The Neumann gap of a polyomino of 19 squares

· · · · A · ·
· B C · D E F
G H I J K L ·
M N · O P · ·
· Q · R S · ·

With ∂ψ/∂n = 0 on the boundary of these 19 unit squares, the continuum −∇² has λ₁ = 0. Bound λ₂. Where is its eigenfunction steepest?

Bounds are rounded outwards (lower ones down, upper ones up). Widths come from the printed bounds.

Let m be the mean of ψ on a square. Over adjacent pairs, Σ(m − m′)² ≤ ∫|∇ψ|², and the variance within the squares is at most ∫|∇ψ|²/π². Adding the variances between and within them gives 1/λ₂ ≤ 1/a + 1/π², where a is the gap of the squares' graph Laplacian.

Dropping BH, EL, MN, OP and RS leaves a tree. Join every pair of squares by its path. By Cauchy–Schwarz, 19/a is at most the largest total length of the paths through one link.

link | smaller side | sizes | each side's summed distances to it | total length
IJ | BCGHIMNQ | 8, 11 | 14, 23 | 8×11 + 11×14 + 8×23 = 426
JK | ADEFKLPS | 8, 11 | 12, 25 | 8×11 + 11×12 + 8×25 = 420
HI | GHMNQ | 5, 14 | 6, 37 | 5×14 + 14×6 + 5×37 = 339
DK | ADEF | 4, 15 | 4, 40 | 4×15 + 15×4 + 4×40 = 280
DE | EF | 2, 17 | 1, 56 | 2×17 + 17×1 + 2×56 = 163
GH | GM | 2, 17 | 1, 54 | 2×17 + 17×1 + 2×54 = 159
HN | NQ | 2, 17 | 1, 54 | 2×17 + 17×1 + 2×54 = 159
CI | BC | 2, 17 | 1, 45 | 2×17 + 17×1 + 2×45 = 141
KP | PS | 2, 17 | 1, 45 | 2×17 + 17×1 + 2×45 = 141
JO | OR | 2, 17 | 1, 42 | 2×17 + 17×1 + 2×42 = 135
EF | F | 1, 18 | 0, 73 | 18 + 73 = 91
GM | M | 1, 18 | 0, 71 | 18 + 71 = 89
NQ | Q | 1, 18 | 0, 71 | 18 + 71 = 89
BC | B | 1, 18 | 0, 62 | 18 + 62 = 80
PS | S | 1, 18 | 0, 62 | 18 + 62 = 80
OR | R | 1, 18 | 0, 59 | 18 + 59 = 77
AD | A | 1, 18 | 0, 58 | 18 + 58 = 76
KL | L | 1, 18 | 0, 47 | 18 + 47 = 65

So a ≥ 19/426 and λ₂ ≥ 0.0444. The full Laplacian has the diagonal (1, 2, 2, 3, 3, 1, 2, 4, 3, 3, 4, 2, 2, 3, 3, 3, 1, 2, 2). With 0.0905 taken off it, the pivots are 0.910, 1.91, 1.39, 1.81, 2.36, 0.485, 1.91, 2.66, 1.48, 2.23, 2.67, 0.337, 1.21, 0.791, 2.01, 0.078, −8.80, 1.40, 0.0036. Only Q's is negative, so a > 0.0905 and λ₂ ≥ 0.0896. From above, try a bilinear ψ with these corner values:

  ·   ·   ·   · −17 −17   ·   ·
  ·  14  12  11 −16 −16 −18 −18
 20  17  12   5 −10 −15 −17 −19
 21  20  15  −1  −8 −12 −15   ·
 21  21  22  −8  −9 −10   ·   ·
  ·  23  23  −9 −10 −10   ·   ·

Summed from A to S, ∫|∇ψ|² = (6 + 96 + 186 + 136 + 30 + 10 + 52 + 204 + 888 + 814 + 160 + 76 + 4 + 156 + 228 + 48 + 16 + 12 + 4)/6 = 521, ∫ψ² = (9804 + 6852 + 3684 + 7372 + 9816 + 11668 + 13714 + 9318 + 2586 + 832 + 4636 + 7870 + 15502 + 13758 + 1626 + 3444 + 17830 + 2922 + 3424)/36 = 24443/6 and ∫ψ = −1/4. Without its mean, ψ gives λ₂ ≤ 0.128. On triangles of diameter h, Crouzeix–Raviart elements with Liu's correction, and conforming linear ones, give these lower and upper bounds:

h | edges | lower | upper | width/upper | time
1 | 129 | 0.097 | 0.133 | 27% | 10 ms
1/2 | 486 | 0.107 | 0.122 | 12% | 30 ms
1/4 | 1884 | 0.1114 | 0.1170 | 4.8% | 60 ms
1/8 | 7416 | 0.1131 | 0.1154 | 2.0% | 0.4 s (also bounding λ₃ to λ₆)

As the last mesh also gives λ₃ ≥ 0.363, the level is simple. An accurate trial state spends these percentages of its kinetic energy in each square, uncertified:

 ·  ·  ·  · <1  ·  ·
 ·  2  5  ·  4  1 <1
 1  8 28 27  8  2  ·
 1  4  ·  6  2  ·  ·
 ·  1  · <1 <1  ·  ·

H, I and J take 63% of it, on 16% of the area.